The order of the low levels of NeN¹⁵⁺ at R = 1 bohr

Two electrons move in the continuum around fixed nuclei: Ne and N are a distance R apart, where R = 1. In atomic units Ĥ = h₁ + h₂ + 1/r₁₂, with h = −∇²/2 − 10/r_Ne − 7/r_N. Energies omit the nuclear repulsion, 70/1 = 70. The point group is C∞v, of whose rotations about the z axis only multiples of 45° are used to sort the states. Levels are numbered 1¹Σ⁺, 2¹Σ⁺, … in each sector. How much of their order can be proved?

Bounds are rounded outwards (lower ones down, upper ones up). Gaps come from the printed numbers.

The states of h below −8.2 are counted by the eigenvalues above 1 of its Birman–Schwinger kernel. Expanding that in 1300 Sturmians, with a bound on the rest, shows that eigenvalue number 23 is at most 0.974, so there are only 22: 8×σ + 5×π + 2×δ. Gaussian orbitals |i⟩ approximate those, and 5×σ + 2×π more allow for correlation. Bounds on their residuals prove h ≥ Σ eᵢ|i⟩⟨i| − 8.2(1 − P), where P projects on all 31. These are the main ones used below, with their radius about the centre of charge, their mean inverse distance from each kind of centre (which shows where they sit) and their e:

orbital | √⟨r²⟩ | ⟨1/r_Ne⟩ | ⟨1/r_N⟩ | e
1σ | 0.444 | 10.00 | 1.00 | −57.061
2σ | 0.620 | 1.03 | 6.93 | −34.623
3σ | 0.472 | 2.43 | 1.79 | −21.640
1π | 0.626 | 2.44 | 1.07 | −19.435
4σ | 0.84 | 2.60 | 0.79 | −17.898
2π | 0.79 | 1.27 | 1.85 | −15.051
5σ | 1.1 | 0.86 | 1.86 | −13.483

Without repulsion a configuration has its bare energy, the sum of its e. A state with an electron outside P is only known to lie above −57.061 − 8.2 = −65.261, a ceiling on every bound from these orbitals. Bazley's projection restores part of the repulsion: by Cauchy–Schwarz, 1/r₁₂ is at least the operator that is (Q r₁₂ Q)⁻¹ on a set Q of configurations and 0 elsewhere, so that replacement lowers every level. Here Q holds all 961 products, and the true Ĥ in the same space gives upper bounds (8.6 s). Each gap is relative to the level's distance below the one-electron ion at −57.011.

level | leading configuration (uncertified) | its bare energy | lower | upper | gap
1¹Σ⁺ | (1σ)² over 99% | −57.061 − 57.061 = −114.122 | −108.693 | −107.912 | 1.5%
1³Σ⁺ | 1σ 2σ over 99% | −57.061 − 34.623 = −91.684 | −90.658 | −90.593 | 0.19%
2¹Σ⁺ | 1σ 2σ over 99% | −57.061 − 34.623 = −91.684 | −90.656 | −90.590 | 0.20%
2³Σ⁺ | 1σ 3σ 99% | −57.061 − 21.640 = −78.701 | −76.748 | −76.648 | 0.51%
3¹Σ⁺ | 1σ 3σ 98% | −57.061 − 21.640 = −78.701 | −76.523 | −76.329 | 1.0%
1³Π | 1σ 1π 98% | −57.061 − 19.435 = −76.496 | −74.432 | −74.316 | 0.67%
1¹Π | 1σ 1π 97% | −57.061 − 19.435 = −76.496 | −74.265 | −74.077 | 1.1%
3³Σ⁺ | 1σ 4σ 99% | −57.061 − 17.898 = −74.959 | −72.948 | −72.837 | 0.70%
4¹Σ⁺ | 1σ 4σ 98% | −57.061 − 17.898 = −74.959 | −72.694 | −72.471 | 1.4%
2³Π | 1σ 2π 98% | −57.061 − 15.051 = −72.112 | −70.919 | −70.817 | 0.74%
2¹Π | 1σ 2π 96% | −57.061 − 15.051 = −72.112 | −70.866 | −70.733 | 0.97%
4³Σ⁺ | 1σ 5σ 99% | −57.061 − 13.483 = −70.544 | −69.720 | −69.653 | 0.53%
5¹Σ⁺ | 1σ 5σ 99% | −57.061 − 13.483 = −70.544 | −69.712 | −69.640 | 0.57%

The same calculation puts every other level at −67.992 or above, so exactly 5·1 + 2·2 + 4·3 + 2·6 = 33 states lie lower, counting each level's spin and spatial degeneracy. The proved order is 1¹Σ⁺ < {1³Σ⁺, 2¹Σ⁺} < 2³Σ⁺ < 3¹Σ⁺ < 1³Π < 1¹Π < 3³Σ⁺ < 4¹Σ⁺ < {2³Π, 2¹Π} < {4³Σ⁺, 5¹Σ⁺}, with overlapping enclosures in braces.

Separate Temple–Lehmann bounds with correlated Gaussians narrow 1¹Σ⁺ to [−107.9343912, −107.9343441], 1³Σ⁺ to [−90.598034, −90.597679], 2¹Σ⁺ to [−90.59554, −90.59528] and 1³Π to [−74.33010, −74.32556]. That sharpens the order to 1¹Σ⁺ < 1³Σ⁺ < 2¹Σ⁺ < 2³Σ⁺ < 3¹Σ⁺ < 1³Π < 1¹Π < 3³Σ⁺ < 4¹Σ⁺ < {2³Π, 2¹Π} < {4³Σ⁺, 5¹Σ⁺}.

Where one configuration makes up at least half of both a triplet and a singlet of the same symmetry, the best of these enclosures test Hund's rule. The means are those of the pure configuration in each spin:

configuration | levels | ⟨r₁₂⟩ | ⟨1/r₁₂⟩ | singlet − triplet | lower level
1σ 2σ | 1³Σ⁺, 2¹Σ⁺ | 1.01, 1.01 | 1.03, 1.03 | [0.002139, 0.002754] | triplet
1σ 3σ | 2³Σ⁺, 3¹Σ⁺ | 0.591, 0.572 | 2.05, 2.41 | [0.125, 0.419] | triplet
1σ 1π | 1³Π, 1¹Π | 0.553, 0.527 | 2.21, 2.54 | [0.06056, 0.25310] | triplet
1σ 4σ | 3³Σ⁺, 4¹Σ⁺ | 0.569, 0.552 | 2.10, 2.53 | [0.143, 0.477] | triplet
1σ 2π | 2³Π, 2¹Π | 0.986, 0.982 | 1.22, 1.29 | [−0.049, 0.186] | undecided
1σ 5σ | 4³Σ⁺, 5¹Σ⁺ | 1.31, 1.31 | 0.848, 0.860 | [−0.059, 0.080] | undecided